A lower bound on the ²S energy of Y³⁴⁺ from three moments of the distance between electrons

In Y³⁴⁺, N = 5 electrons move around a fixed nucleus of charge Z = 39. In atomic units their nonrelativistic Hamiltonian is H = Σ h_i + Σ 1/r_ij, with h = −½∇² − Z/r and the second sum over the 10 pairs. We bound E, the lowest energy with total spin S = 1/2, orbital angular momentum L = 0 and even parity, in the continuum and not just in a basis set. H conserves those and the z components of S and L, so we fix them all. States and levels of H always mean those of this sector. Working is shown rounded, but the final bounds have been verified in interval arithmetic from the exact integrals. Bounds on E are rounded outwards, and the windows between them come from the printed numbers. Some other working uses unrounded values, so its last digits may not match, and a number printed as zero may only be small.

Shells and pairs
The levels of h are −Z²/2n², which is −760.5 for the K shell (1s) and −190.125 for the L shell (2s and 2p). Call everything orthogonal to them external, or X. There h ≥ −Z²/18 = −84.5. The lowest occupation of the shells is K²L³, with a one-electron energy of −(11/8)Z² = −2091.375. Its only ²S term comes from the configuration 1s² 2s 2p².

The mean of any function of r₁₂ in a pair state is a combination of the direct and exchange radial integrals F^k and G^k of its k-th Legendre component. For Z = 1 these are:
integral | r₁₂ | 1/r₁₂ | 1/r₁₂²
F⁰(1s,1s) | 35/16 | 5/8 | 2/3
F⁰(1s,2s) | 1007/162 | 17/81 | 0.09007
G⁰(1s,2s) | −896/19683 | 16/729 | 512/10935
F⁰(1s,2p) | 2549/486 | 59/243 | 0.08833
G¹(1s,2p) | −896/2187 | 112/2187 | 256/3645
F⁰(2s,2s) | 2167/256 | 77/512 | 4/105
F⁰(2s,2p) | 2001/256 | 83/512 | 17/420
G¹(2s,2p) | −837/256 | 45/512 | 3/56
F⁰(2p,2p) | 1815/256 | 93/512 | 11/210
F²(2p,2p) | −165/256 | 45/512 | 2/21

They scale as 1/Z, Z and Z². Here are the pair states at Z = 39, with the mean number of pairs that the ²S term has in each.
pair | number | integrals | ⟨r₁₂⟩ | ⟨1/r₁₂⟩ | ⟨1/r₁₂²⟩
1s² ¹S | 1 | F⁰ | 0.05609 | 24.38 | 1014
1s2s ¹S | 1/2 | F⁰ + G⁰ | 0.1582 | 9.041 | 208.2
1s2s ³S | 3/2 | F⁰ − G⁰ | 0.1606 | 7.329 | 65.78
1s2p ¹P° | 1 | F⁰ + (1/3)G¹ | 0.1310 | 10.13 | 170.0
1s2p ³P° | 3 | F⁰ − (1/3)G¹ | 0.1380 | 8.803 | 98.74
2s² ¹S | 0 | F⁰ | 0.2170 | 5.865 | 57.94
2s2p ¹P° | 1/2 | F⁰ + (1/3)G¹ | 0.1725 | 7.465 | 88.72
2s2p ³P° | 3/2 | F⁰ − (1/3)G¹ | 0.2284 | 5.180 | 34.40
2p² ¹S | 1 | F⁰ + (2/5)F² | 0.1752 | 8.455 | 137.6
2p² ³P | 0 | F⁰ − (1/5)F² | 0.1851 | 6.398 | 50.70
2p² ¹D | 0 | F⁰ + (1/25)F² | 0.1811 | 7.221 | 85.47
The pairs 2s² ¹S and 2p² ¹S have the same symmetry. The element between them, −G¹(2s,2p)/√3, is 0.04840 for r₁₂ and −1.979 for 1/r₁₂.

The upper bound
Summed over the pairs, the repulsion is 24.38 + (1/2)·9.041 + (3/2)·7.329 + 10.13 + 3·8.803 + (1/2)·7.465 + (3/2)·5.180 + 8.455 = 96.4, so the hydrogenic state has the energy −1995.0. With Z − q in place of Z in its orbitals, it has −(11/8)(Z² − q²) + 2.472(Z − q). That is least at q = 0.899, and gives E ≤ −1996.0. Hydrogenic orbitals with the separate charges 38.6 for 1s, 37.6 for 2s and 36.6 for 2p, made orthogonal in order of n, give E ≤ −1996.9.

A first lower bound
Bazley's inequality says that 1/r₁₂ ≥ Π(Π r₁₂ Π)⁻¹Π for any projector Π on pair states. For each pair we may choose Π according to where the other electrons are, since that commutes with everything that acts on the pair. Take Π to project on the KK, KL or LL pair states, whichever makes the number of K electrons 2. The resulting Hamiltonian conserves the occupation of the shells. With two K electrons, each pair within the K and L shells keeps a repulsion of 1/⟨r₁₂⟩. The exception is 2s² ¹S with 2p² ¹S, whose 2 × 2 matrix has to be inverted. That gives them 4.910 and 6.083, with −1.357 between them. All other pairs keep nothing.

In K²L³ the repulsion kept is 17.83 + (1/2)·6.320 + (3/2)·6.228 + 7.635 + 3·7.247 + (1/2)·5.798 + (3/2)·4.379 + 6.083 = 75.3, which gives an energy of −2016.1. In K²L²X, the K and L electrons must have spin 0 or 1. Of such terms, 1s² 2s² with 1s² 2p² ¹S keeps the least repulsion, 17.83 + 6.320 + 3·6.228 + 4.910 = 47.7 in 1s² 2s², likewise 53.3 in 1s² 2p², and −1.4 between them. The lower eigenvalue of that matrix is 47.4. In the same way, each other occupation that occurs in the sector has a floor under its energy.
occupation | one-electron energy ≥ | lowest term | repulsion kept | floor
K²L²X | −1985.8 | 1s² 2s² with 1s² 2p² ¹S | 47.4 | −1938.3
K²LX² | −1880.1 | 1s² 2s ²S | 30.3 | −1849.8
KL⁴ | −1521.0 | – | 0 | −1521.0
KL³X | −1415.4 | – | 0 | −1415.4
KL²X² | −1309.8 | – | 0 | −1309.8
L⁵ | −950.6 | – | 0 | −950.6
L⁴X | −845.0 | – | 0 | −845.0
L³X² | −739.4 | – | 0 | −739.4
Of the remaining occupations that symmetry doesn't rule out, K²X³ has the lowest floor, −1756.7.
Every floor is higher, so E ≥ −2016.2.

Spending the spare energy
The other occupations have energy to spare, and we can trade it for more repulsion in the lowest one. Write V = 1/r₁₂, W = Π(Π r₁₂ Π)⁻¹Π and Q = 1 − Π. Bazley's inequality loses Δ = ΠVΠ − W. For any operator Y, expanding (1 − r₁₂Y)†V(1 − r₁₂Y) ≥ 0 gives V ≥ Y + Y† − Y†r₁₂Y. With Y = (1 − τ)W + τVΠ, that is V ≥ ΠVΠ − (1 − τ)²Δ + τ(QVΠ + ΠVQ). The last term takes the pair out of Π, and we remove it by completing a square with any κ > 0:
V ≥ ΠVΠ − (1 − τ)²Δ − τ²σ²/κ − κQ, where σ² = ΠV²Π − (ΠVΠ)².
The best τ is Δκ/(Δκ + σ²), which recovers τΔ. In return, a pair that is outside Π now attracts with strength κ. We use this only where the other electrons' shells are those of K²L³ less a pair in Π, with its own κ and τ for KK, KL and LL pairs, and keep Bazley's inequality elsewhere.

For example, 1s2p ³P° has Δ = 8.803 − 1/0.1380 = 1.56 and σ² = 98.74 − 8.803² = 21.2. For small κ a class of pairs recovers about κΔ²/σ². Summed over the pairs:
pairs | Δ | σ² | Δ²/σ²
KK | 6.55 | 420 | 0.10
KL | 10.2 | 212 | 0.49
LL | 4.41 | 90.1 | 0.22

Each other occupation pays for every pair whose removal leaves the same shells as removing a pair from K²L³. Its spare energy, the height of its floor above −2016.1, has to cover both that payment and the gain in the bound.
occupation | spare energy | payment
K²L²X | 77.8 | 2κ_KL + 2κ_LL
K²LX² | 166.3 | κ_LL
KL⁴ | 495.1 | 4κ_KK + 6κ_KL
KL³X | 600.7 | κ_KK + 3κ_KL
KL²X² | 706.4 | κ_KL
L⁵ | 1065 | 10κ_KK
L⁴X | 1171 | 4κ_KK
L³X² | 1277 | κ_KK

The occupation with the least to spare for each payment is K²L²X. A unit of its spare energy buys at first 0.49/2 = 0.24 from KL pairs or 0.22/2 = 0.11 from LL pairs. It pays nothing for KK pairs, so only the other occupations limit κ_KK. We optimize the prices in several forms, to two digits, and note which occupation has the least left over.
form | κ_KK | κ_KL | κ_LL | least left over | gain
all equal | 17 | 17 | 17 | K²L²X | 7.9
only KK pairs | 100 | 0 | 0 | L⁵ | 4.0
only KK and KL pairs | 70 | 34 | 0 | K²L²X | 9.7
only KK and LL pairs | 100 | 0 | 35 | K²L²X | 6.8
all free | 88 | 22 | 11 | KL⁴ | 10.6

The proof
KK pairs: σ²/κ is 420/88 = 4.77, so take τ = 0.58 ≈ 6.55/(6.55 + 4.77). The loss is 0.42²·6.55 + 0.58²·4.77 = 2.76.
KL pairs: σ²/κ is 212/22 = 9.65, so take τ = 0.51 ≈ 10.2/(10.2 + 9.65). The loss is 0.49²·10.2 + 0.51²·9.65 = 4.95.
LL pairs: σ²/κ is 90.1/11 = 8.19, so take τ = 0.35 ≈ 4.41/(4.41 + 8.19). The loss is 0.65²·4.41 + 0.35²·8.19 = 2.86.
So K²L³ keeps a repulsion of 96.4 − 10.6 = 85.8, for an energy of −2005.6. After paying, the lowest other floors are −1521.0 − 4·88 − 6·22 = −2005.0 for KL⁴, −1938.3 − 2·22 − 2·11 = −2004.3 for K²L²X and −1849.8 − 11 = −1860.8 for K²LX².

Result
−2005.6 ≤ E ≤ −1996.9. The window of 8.7 is 9.0% of the hydrogenic state's repulsion, where Bazley's inequality alone left 19.3.